3-state Potts model on the spinel cation lattice, with J₁, J₂, J₃, J₄ and J₅

The infinite spinel cation lattice has sites (1,1,−3), (3,−1,−1) of type A and (0,0,0), (2,2,0), (2,0,2), (0,2,2) of type B, repeated with periods (4,4,0), (4,0,4) and (0,4,4), with metric R² = x² + y² + z². Each site has one of 3 colours s, and H = Σ J δ(sᵢ, sⱼ), counting each pair once, with couplings labelled by symmetry class.

class | R² | example | pairs per site
1 | 8 | (0,0,0) to (2,2,0), B–B | 2
2 | 11 | (−3,1,1) to (0,0,0), A–B | 4
3 | 12 | (−1,3,−1) to (−3,1,1), A–A | 2/3
4 | 24 | (0,0,0) to (4,−2,2), B–B | 4
5 | 27 | (5,1,1) to (0,0,0), A–B | 4

Bound the ground-state energy per site, E₀, for (J₁, J₂, J₃, J₄, J₅) = (6, −5, 1, 1, −7), (3, 2, 1, −1, 1), (−10, 8, −6, 5, 1) and (2, 1, 1, 2, 1).

With spatial averages P = ⟨δ(sᵢ, sⱼ)⟩, the energy per site is E = 2J₁P₁ + 4J₂P₂ + (2/3)J₃P₃ + 4J₄P₄ + 4J₅P₅. An inequality that holds in every state of a small cluster can be averaged over all the cluster's symmetry images. That makes it a linear constraint on these moments in any configuration, periodic or not. Below, a, b, c, … are the values on a cluster's sites, in order, and brackets give the classes of their pairs. Each step adds a constraint that the last optimum violates, and minimizes E again. The steps were picked from a wider search, with the final certificate known.

For (6, −5, 1, 1, −7), E = 12P₁ − 20P₂ + (2/3)P₃ + 4P₄ − 28P₅. Term by term, E ≥ −48 at the moments (P₁, P₂, P₃, P₄, P₅) = (0, 1, 0, 0, 1).
On the triangle a (0,0,0), b (5,1,1), c (0,2,2) [ac in class 1; ab, bc in 5], weights 1, −1, 1 give ⟨Σ N²⟩ = 3 + 2P₁ − 4P₅ ≥ 1, or L₁ = 1 + P₁ − 2P₅ ≥ 0. Here N is the total weight of the sites of one colour, and 3 integers with a given sum have the least Σ N² when as equal as possible. It was −1 at the last optimum; now linear programming gives E ≥ −36 at (1, 1, 0, 0, 1).
On the triangle a (−2,−2,0), b (0,0,0), c (2,0,2) [ab, bc in 1; ac in 4], weights 1, −1, 1 give ⟨Σ N²⟩ = 3 − 4P₁ + 2P₄ ≥ 1, or L₂ = 1 − 2P₁ + P₄ ≥ 0. It was −1; now E ≥ −35 at (1/2, 1, 0, 0, 3/4).
On (0,0,0), (−3,1,1), (0,2,2) [ac in 1; ab, bc in 2], weights 1, −1, 1 give ⟨Σ N²⟩ = 3 + 2P₁ − 4P₂ ≥ 1, or L₃ = 1 + P₁ − 2P₂ ≥ 0. It was −1/2; now E ≥ −32 at (1, 1, 0, 1, 1).
On (−1,3,−1), (0,0,0), (−3,1,1) [ab, bc in 2; ac in 3], weights 1, −1, 1 give ⟨Σ N²⟩ = 3 − 4P₂ + 2P₃ ≥ 1, or L₄ = 1 − 2P₂ + P₃ ≥ 0. It was −1; now E ≥ −94/3 at (1, 1, 1, 1, 1).
The certificate is E + 94/3 = 14L₁ + 4L₂ + 6L₃ + (2/3)L₄ + (20/3)(1 − P₂), in which no term is negative. From above, a search of periodic cells suggests colour 1 everywhere. Per cell 12 of 12, 24 of 24, 4 of 4, 24 of 24 and 24 of 24 pairs are alike, which matches the optimum, so E₀ = −94/3.
Relative to the ordering energy (a uniformly random configuration’s energy minus this one’s), −94/9 + 94/3 = 188/9, the gap went 80%, 22%, 18%, 3.2%, 0, and dropping one constraint reopens it to 32% (L₁), 19% (L₂), 14% (L₃) or 3.2% (L₄). For general couplings the multipliers are −2J₅ on L₁, 4J₄ on L₂, 2J₁ + 8J₄ + 2J₅ on L₃, 2J₃/3 on L₄ and (−12J₁ − 12J₂ − 4J₃ − 48J₄ − 12J₅)/3 on (1 − P₂). Varying J₃ alone, the proof holds for 0 ≤ J₃ ≤ 6.

For (3, 2, 1, −1, 1), E = 6P₁ + 8P₂ + (2/3)P₃ − 4P₄ + 4P₅. With L₁ to L₄, E ≥ −4 at (0, 0, 0, 1, 0).
On (0,0,0), (2,2,0), (4,−2,2) [ab in 1; ac, bc in 4], weights 1, 1, −1 give ⟨Σ N²⟩ = 3 + 2P₁ − 4P₄ ≥ 1, or L₅ = 1 + P₁ − 2P₄ ≥ 0. It was −1; now E ≥ −2 at (0, 0, 0, 1/2, 0).
On the tetrahedron a (0,0,0), b (2,2,0), c (−3,1,1), d (2,0,2) [ab, ad, bd in 1; ac in 2; bc, cd in 5], unit weights give ⟨Σ N²⟩ = 4 + 6P₁ + 2P₂ + 4P₅ ≥ 4+1+1, or L₆ = −1 + 3P₁ + P₂ + 2P₅ ≥ 0. It was −1; now E ≥ −2/3 at (1/3, 0, 0, 2/3, 0).
On the tetrahedron a (3,−1,−1), b (0,0,0), c (1,−3,1), d (2,0,2) [bd in 1; ab, ad, bc, cd in 2; ac in 3], unit weights give ⟨Σ N²⟩ = 4 + 2P₁ + 8P₂ + 2P₃ ≥ 4+1+1, or L₇ = −1 + P₁ + 4P₂ + P₃ ≥ 0. It was −2/3; now E ≥ −2/9 at (1/3, 0, 2/3, 2/3, 0).
On a (3,−1,−1), b (0,0,0), c (2,2,0), d (1,−3,1), e (2,0,2) [bc, be, ce in 1; ab, ac, ae, bd, de in 2; ad in 3; cd in 5], unit weights give ⟨Σ N²⟩ = 5 + 6P₁ + 10P₂ + 2P₃ + 2P₅ ≥ 4+4+1, or L₈ = −2 + 3P₁ + 5P₂ + P₃ + P₅ ≥ 0. It was −1/3; now E ≥ 0 at (1/3, 0, 1, 2/3, 0).
The certificate is E = 2L₅ + (4/3)L₈ + (4/3)P₂ + (2/3)(1 − P₃) + (8/3)P₅. Take colour 1 where 2x + y ≡ 0, 2 mod 8; colour 2 for 4, 6; otherwise colour 3 (12-site cell). Per cell 8 of 24, 0 of 48, 8 of 8, 32 of 48 and 0 of 48 pairs are alike, which matches the optimum, so E₀ = 0.
Relative to the ordering energy, 44/9, the gap went 82%, 41%, 14%, 4.5%, 0, and dropping one constraint reopens it to 27% (L₅) or 4.5% (L₈). As P₁ = 1/3 + (1/3)L₈ − (5/3)P₂ + (1/3)(1 − P₃) − (1/3)P₅, any configuration within ε of E₀ has 1/3 − (5/4)ε ≤ P₁ ≤ 1/3 + (1/2)ε.

For (−10, 8, −6, 5, 1), E = −20P₁ + 32P₂ − 4P₃ + 20P₄ + 4P₅. With L₁ to L₈, E ≥ −14 at (1/2, 0, 1, 0, 0).
On the tetrahedron a (−4,2,−2), b (0,0,0), c (−3,1,1), d (−2,4,2) [ac, bc, cd in 2; ab, ad, bd in 4], unit weights give ⟨Σ N²⟩ = 4 + 6P₂ + 6P₄ ≥ 4+1+1, or L₉ = −1 + 3P₂ + 3P₄ ≥ 0. It was −1; now E ≥ −32/3 at (2/3, 0, 1, 1/3, 0).
The certificate is E + 32/3 = 10L₂ + (10/3)L₉ + 22P₂ + 4(1 − P₃) + 4P₅. Take colour 1 where y ≡ 0, 6 mod 8; colour 2 for 2, 4; otherwise colour 3 (12-site cell). Per cell 16 of 24, 0 of 48, 8 of 8, 16 of 48 and 0 of 48 pairs are alike, which matches the optimum, so E₀ = −32/3.
Relative to the ordering energy, 32/3 + 32/3 = 64/3, the gap went 16%, 0, and dropping one constraint reopens it to 31% (L₂) or 16% (L₉). The simpler choice of colour 1 where y ≡ 0 mod 4; colour 2 for 2; otherwise colour 3 (6-site cell) has moments (1/3, 0, 1, 1/3, 0), so the certificate's nonzero term is L₂ = 2/3, and it lies 10·(2/3) = 20/3 above the lower bound.

For (2, 1, 1, 2, 1), E = 4P₁ + 4P₂ + (2/3)P₃ + 8P₄ + 4P₅. With L₁ to L₉, E ≥ 20/9 at (2/9, 1/3, 0, 0, 0).
On the tetrahedron a (0,0,0), b (2,2,0), c (−3,1,1), d (−2,4,2) [ab in 1; ac, cd in 2; ad, bd in 4; bc in 5], unit weights give ⟨Σ N²⟩ = 4 + 2P₁ + 4P₂ + 4P₄ + 2P₅ ≥ 4+1+1, or L₁₀ = −1 + P₁ + 2P₂ + 2P₄ + P₅ ≥ 0. It was −1/9; now E ≥ 12/5 at (1/5, 2/5, 0, 0, 0).
On the tetrahedron a (−2,−2,0), b (0,0,0), c (2,0,2), d (0,2,2) [ab, bc, bd, cd in 1; ac, ad in 4], unit weights give ⟨Σ N²⟩ = 4 + 8P₁ + 4P₄ ≥ 4+1+1, or L₁₁ = −1 + 4P₁ + 2P₄ ≥ 0. It was −1/5; now E ≥ 5/2 at (1/4, 3/8, 0, 0, 0).
On the sites of L₉, weights 1, 1, −1, 1 give ⟨Σ N²⟩ = 4 − 6P₂ + 6P₄ ≥ 1+1, or L₁₂ = 1 − 3P₂ + 3P₄ ≥ 0. It was −1/8; now E ≥ 18/7 at (5/21, 5/14, 0, 1/42, 0).
On a (−4,2,−2), b (−1,3,−1), c (0,0,0), d (−3,1,1), e (−2,4,2) [ab, ad, bc, be, cd, de in 2; bd in 3; ac, ae, ce in 4], weights 1, −1, 1, −1, 1 give ⟨Σ N²⟩ = 5 − 12P₂ + 2P₃ + 6P₄ ≥ 1, or L₁₃ = 2 − 6P₂ + P₃ + 3P₄ ≥ 0. It was −1/14; now E ≥ 13/5 at (7/30, 7/20, 0, 1/30, 0).
On the tetrahedron a (4,2,−2), b (6,−2,0), c (0,0,0), d (2,0,2) [cd in 1; ab, ac, ad, bd in 4; bc in a further class 7, with R² = 40], unit weights give ⟨Σ N²⟩ = 4 + 2P₁ + 8P₄ + 2P₇ ≥ 4+1+1, or −1 + P₁ + 4P₄ + P₇ ≥ 0. On the tetrahedron a (−2,−2,0), b (0,0,0), c (−6,2,0), d (0,2,2) [ab, bd in 1; ad in 4; ac in a further class 6′, with R² = 32; bc, cd in 7], weights 1, 1, −1, 1 give ⟨Σ N²⟩ = 4 + 4P₁ + 2P₄ − 2P₆′ − 4P₇ ≥ 1+1, or 1 + 2P₁ + P₄ − P₆′ − 2P₇ ≥ 0. On a (0,−2,−2), b (0,0,0), c (2,2,0), d (4,−2,2), e (2,0,2) [ab, bc, be, ce, de in 1; ac, ae, bd, cd in 4; ad in 6′], unit weights give ⟨Σ N²⟩ = 5 + 10P₁ + 8P₄ + 2P₆′ ≥ 4+4+1, or −2 + 5P₁ + 4P₄ + P₆′ ≥ 0. Adding these three with weights 2, 1 and 1 cancels P₆′ and P₇ and leaves L₁₄ = −3 + 9P₁ + 13P₄ ≥ 0. It was −7/15; now E ≥ 8/3 at (1/3, 1/3, 0, 0, 0).
The certificate is E − 8/3 = (20/39)L₉ + (16/13)L₁₀ + (4/13)L₁₄ + (2/3)P₃ + (36/13)P₅. Take colour 1 where z ≡ 0 mod 3; colour 2 for 2; otherwise colour 3 (18-site cell). Per cell 12 of 36, 24 of 72, 0 of 12, 0 of 72 and 0 of 72 pairs are alike, which matches the optimum, so E₀ = 8/3.
Relative to the ordering energy, 62/9 − 8/3 = 38/9, the gap went 11%, 6.3%, 3.9%, 2.3%, 1.6%, 0, and dropping one constraint reopens it to 2.6% (L₁₀) or 1.6% (L₁₄). Dropping just L₉ costs nothing. The simpler choice of colour 1 at (0,0,0), (2,0,2); colour 2 at (2,2,0), (1,1,5); otherwise colour 3, with periods (4,4,0), (4,0,4), (0,4,4) (6-site cell) has moments (1/6, 1/4, 0, 1/6, 1/4), so the certificate's nonzero terms are L₉ = 1/4, L₁₀ = 1/4, L₁₄ = 2/3 and P₅ = 1/4, and it lies (20/39)·(1/4) + (16/13)·(1/4) + (4/13)·(2/3) + (36/13)·(1/4) = 4/3 above the lower bound.

The searches whose results were kept took 0.9 s.